Weighted clusters for the spin-1/2 Heisenberg model on the checkerboard lattice, J = (1, 1)

Spins 1/2 sit on the infinite checkerboard lattice (a square lattice with both diagonals in every other square). Its 2D cell has two sites (A1, A2), and A2(1,0) is A2 shifted by (1,0) cells. Each cell's six bonds form two symmetry classes:
class 1, J₁ = 1: A1–A2, A1–A2(1,0), A1–A2(0,1), A1–A2(1,1) (making a connected net)
class 2, J₂ = 1: A1–A1(0,1), A2–A2(1,0) (making chains)
H = Σ J Sᵢ·Sⱼ counts each bond once, with ħ = 1. Bound the ground-state energy per site, e.

Bounds are rounded outwards (lower ones down, upper ones up), and a tiny safety margin can shift even round values. Gaps and percentages come from the printed numbers.

Let c₁, c₂ be the means of ⟨S·S⟩ over each class. Then e = 2c₁ + c₂. Adding angular momenta shows 2c₁ + c₂ ≥ −3/4 on a triangle (A1, A2, A1(0,−1)). Multiplying by 1 gives e ≥ −0.7500.

Any state bounds e from above. These repeat a unit along the given cell vectors, perhaps with commuting or disjoint gates on top, so that interval arithmetic can evaluate them on the infinite lattice.
optimized unit | repeated by | e ≤
two unentangled spins | (1,0) (0,1) | −0.25 + 10⁻⁶
two spins with 6 commuting gates exp(−iθSᶻSᶻ), one a bond, in local axes | (1,0) (0,1) | −0.4331
one 16-site cluster | (2,−2) (1,3) | −0.4628
one 16-site cluster joined by three 4-site gates | (2,−2) (1,3) | −0.4979

For Anderson's cluster bound, spread one cell's total couplings, 4 for c₁ and 2 for c₂, over the matching terms in a cluster, to make an operator W. Averaged over its symmetry copies, ⟨W⟩ = 2e in the ground state, so e ≥ λ/2 for its lowest eigenvalue λ. The weights can be tuned, and other terms added with weights that cancel over equivalent places, since neither changes that average. These are six of 50 clusters tried with tuned weights, each the best trade-off of bound and simplicity in its size range, except III, picked as a weaker contrast:
I, a triangle: A1, A2, A1(0,−1)
II, A1 with its six neighbours: A1, A1(0,1), A1(0,−1), A2, A2(1,0), A2(0,1), A2(1,1)
III, a tetrahedron with four of its twelve neighbours: A1, A2, A1(0,−1), A2(1,0), A1(0,1), A2(−1,0), A1(0,−2), A2(2,0)
IV, A1 with its six neighbours and four further sites: A1, A1(0,1), A1(0,−1), A2, A2(1,0), A2(0,1), A2(1,1), A1(1,1), A1(1,−1), A1(−1,1), A1(−1,−1)
V, a tetrahedron with nine of its twelve neighbours: A1, A2, A1(0,−1), A2(1,0), A2(−1,0), A1(−1,0), A1(−1,−1), A2(0,1), A2(0,−1), A2(1,1), A2(1,−1), A1(0,1), A1(0,−2)
VI, a class-2 bond with its eight neighbours and six further sites: A1, A1(0,1), A2(0,1), A2(1,1), A1(0,−1), A1(0,2), A1(0,−2), A1(0,3), A2, A2(1,0), A2(0,2), A2(1,2), A2(0,−1), A2(1,−1), A2(0,3), A2(1,3)

The table has certified lower bounds on e, with the number of free weights in brackets. The gap is from a row's best bound to the best trial state's energy, relative to that energy's magnitude, 0.4979.
cluster | sites | bonds by class | equal weights | tuned weights | added pair terms | added four-site terms | gap | seconds
I | 3 | 2+1 | −0.7501 | none free | none free | not run | 51% | <0.1
II | 7 | 8+4 | −0.6251 | −0.5626 (2) | none free | none free | 13% | <0.1
III | 8 | 4+6 | −1.0115 | −0.7501 (1) | none free | none free | 51% | 0.2
IV | 11 | 12+4 | −0.8617 | −0.5626 (3) | −0.5626 (8) | −0.5626 (36) | 13% | 0.7
V | 13 | 18+8 | −0.6483 | −0.5601 (13) | −0.5600 (31) | not run | 12% | 3
VI | 16 | 20+10 | −0.6244 | −0.5569 (9) | −0.5563 (21) | not run | 12% | 18
On VI, tuned weights close 53% of the gap from −0.6244 and added pair terms 0.47%. The 7 sites of II beat the 8 of III by 0.1875.

Number the sites of II from 1 to 7. Each row's terms share its weight evenly.
for | terms | equal weight | mean in a ground state of that W | tuned weight
c₁ | 1–4, 1–5, 1–6, 1–7 | 2 | −0.187 | 3
c₁ | 2–6, 2–7, 3–4, 3–5 | 2 | −0.281 | 1
c₂ | 1–2, 1–3 | 1 | −0.126 | 1.5
c₂ | 4–5, 6–7 | 1 | −0.189 | 0.5
Equal weights let c₁ be −0.281 on 2–6 but −0.187 on the equivalent 1–4. Tuning gives these two terms the weights 0.25 and 0.75, and both means become −0.198 in a mixture of the tuned W's lowest states. For total Sᶻ = 1/2, 3/2, 5/2, 7/2, W's lowest levels are −1.1250, −1.1250, −1.1250, 1.5000. With these rounded weights, interval Cholesky factorization proves W ≥ −1.1251, so e ≥ −0.5626.

The best lower bound is the table's entry for VI with added pair terms, whose certificate isn't printed. So −0.5563 ≤ e ≤ −0.4979, which is 0.2479 to 0.3063 below the unentangled state's −0.25. Diagonalizing 20 sites with periods (3,−1) (1,3) gives an uncertified −0.5240.
uncertified mean | optimum of cluster VI | best trial state | difference × coefficient in e
c₁ | −0.2331 | −0.2462 | −0.0262
c₂ | −0.0900 | −0.0056 | 0.0844
The last column adds up to 0.0582, which differs from cluster VI's gap of 0.0584 owing to rounding.

Retuning cluster V, without added terms, at other values of J₂ gives these bounds, beside its uncertified means:
J₂ | e ≥ | c₁ | c₂
0.25 | −0.6574 | −0.35 | 0.21
0.5 | −0.6082 | −0.35 | 0.19
0.75 | −0.5666 | −0.33 | 0.14
1.25 | −0.6536 | −0.05 | −0.45
1.5 | −0.7702 | −0.03 | −0.48
2 | −1.0131 | −0.02 | −0.49
Used as a trial state at another J₂, the original ground state has energy e + (c₂)(J₂ − 1), which can't be below that row's bound. Since e ≤ −0.4979, J₂ = 2 gives c₂ ≥ (−1.0131 + 0.4979)/1 ≥ −0.516 and J₂ = 0.25 gives c₂ ≤ (−0.6574 + 0.4979)/(−0.75) ≤ 0.213.